A moment hierarchy for spins 1/2 on a ring of 20

All 20 sites have spin s = 1/2. H = Σ J Sᵢ·Sⱼ over 20 bonds:
J = 1 on the path 1–2–…–20, 1–20
It has 1,048,576 states and 40 site symmetries. Enclose its ground-state energy E₀.

Bounds are rounded outwards (lower ones down, upper ones up). Gaps and percentages come from the printed bounds.

Luttinger–Tisza. The matrix J has det(x − J) = x²(x + 2)(x − 2)(x² + x − 1)²(x² − x − 1)²(x⁴ − 5x² + 5)². Its lowest eigenvalue is −2, so J + μ ⪰ 0 for μ = 2. Then H + ½Σ μSᵢ² is a sum of squares, and E₀ ≥ −½Σ μ s(s+1) = −½(20×2×0.75) ≥ −15.0000. With s² instead, unentangled states have ⟨H⟩ ≥ −5.0000.

Or split H into solvable pieces and their symmetry images, and add up the minima. S(A) sums the spins on the sites A:
  0.5 S₁·S(2,20) ≥ −0.5×(1/2)×(1 + 1) = −0.5 [20 images]
Pairs in several pieces get their full J: 2×0.5 = 1 on 1–2 (and pairs equivalent by symmetry). So E₀ ≥ −20×0.5 = −10. Luttinger–Tisza's optimum would make 0.5 S₁·S(2,20) ≈ −0.75, below its minimum.

Singlets on 1–20, 2–3, 4–5, 6–7, 8–9, 10–11, 12–13, 14–15, 16–17, 18–19 give E₀ ≤ −10×0.75 = −7.5.

Matrix-product states of spin 0 keeping 10, 30 and 100 multiplets (1 s) certify E₀ ≤ −8.9031, −8.90438 and −8.90438. From below, minimize ⟨H⟩ over moments that obey ⟨O†O⟩ ≥ 0 for O in a growing span of operators, and two commutator conditions that any ground state meets. Quadratics are Sᵢ·Sⱼ, Sᵢ×Sⱼ and the symmetric traceless tensors SᵢᵃSⱼᵇ. Gaps are relative to the best trial energy, −8.90438:
  the identity and the 20 spins, which is Luttinger–Tisza with the best μ (10 moments, <0.1 s): E₀ ≥ −15.0000, gap 68%
  + quadratics on the 20 bonds (37 moments, <0.1 s): E₀ ≥ −8.9988, gap 1.1%
  + quadratics on 40 pairs within distance 2 (85 moments, 0.1 s): E₀ ≥ −8.9980, gap 1.1%
  + quadratics on all 190 pairs (440 moments, 2 s): E₀ ≥ −8.9213, gap 0.19%
  + ⟨[H, Sᵢ·Sⱼ×Sₖ]⟩ = 0 (440 moments, 1 s): E₀ ≥ −8.9141, gap 0.11%
  + ⟨[O†, [H, O]]⟩ ≥ 0 (440 moments, 4 s): E₀ ≥ −8.9097, gap 0.060%
  + Sᵢ(Sⱼ·Sₖ) and Sᵢ·Sⱼ×Sₖ on connected sites (525 moments, 3 s): E₀ ≥ −8.90508, gap 0.0079%
So −0.445254 ≤ E₀/20 ≤ −0.445219. Entanglement gains at least −5 + 8.90438 = 3.90438, and the enclosure's width, 0.0007, is 0.018% of that.

The quadratics gain 6.0787 in reaching −8.9213. That bound falls to −8.9322 (under 1% of the gain lost) without Sᵢ·Sⱼ, falls to −8.9370 (under 1% of the gain lost) without Sᵢ×Sⱼ and falls to −8.9332 (under 1% of the gain lost) without the tensors.

Uncertified mean ⟨Sᵢ·Sⱼ⟩ in the last relaxation (trial state in brackets):
  distance 1: −0.445 (−0.445) on 20 pairs like 1–2
  distance 2: 0.184 (0.184) on 20 pairs like 1–3
  distance 3: −0.156 (−0.156) on 20 pairs like 1–4
  distance 4: 0.109 (0.110) on 20 pairs like 1–5
  distance 5: −0.102 (−0.102) on 20 pairs like 1–6
  distance 6: 0.083 (0.083) on 20 pairs like 1–7
  distance 7: −0.082 (−0.082) on 20 pairs like 1–8
  distance 8: 0.072 (0.072) on 20 pairs like 1–9
  distance 9: −0.074 (−0.074) on 20 pairs like 1–10
  distance 10: 0.069 (0.069) on 10 pairs like 1–11
The pieces' gap of 12% arises as the trial state's unrounded correlations give 0.5 S₁·S(2,20) ≈ −0.45 against −0.5.

With ⟨H⟩ at most the trial energy, quadratics and commutators certify that in any ground state ⟨Sᵢ·Sⱼ⟩, averaged over the 20 pairs like 1–3, is in [0.182, 0.186], out of [−0.75, 0.25]. Likewise S(S+1) ≤ 0.1, so the total spin is 0. As no loop is frustrated, Lieb–Mattis agrees.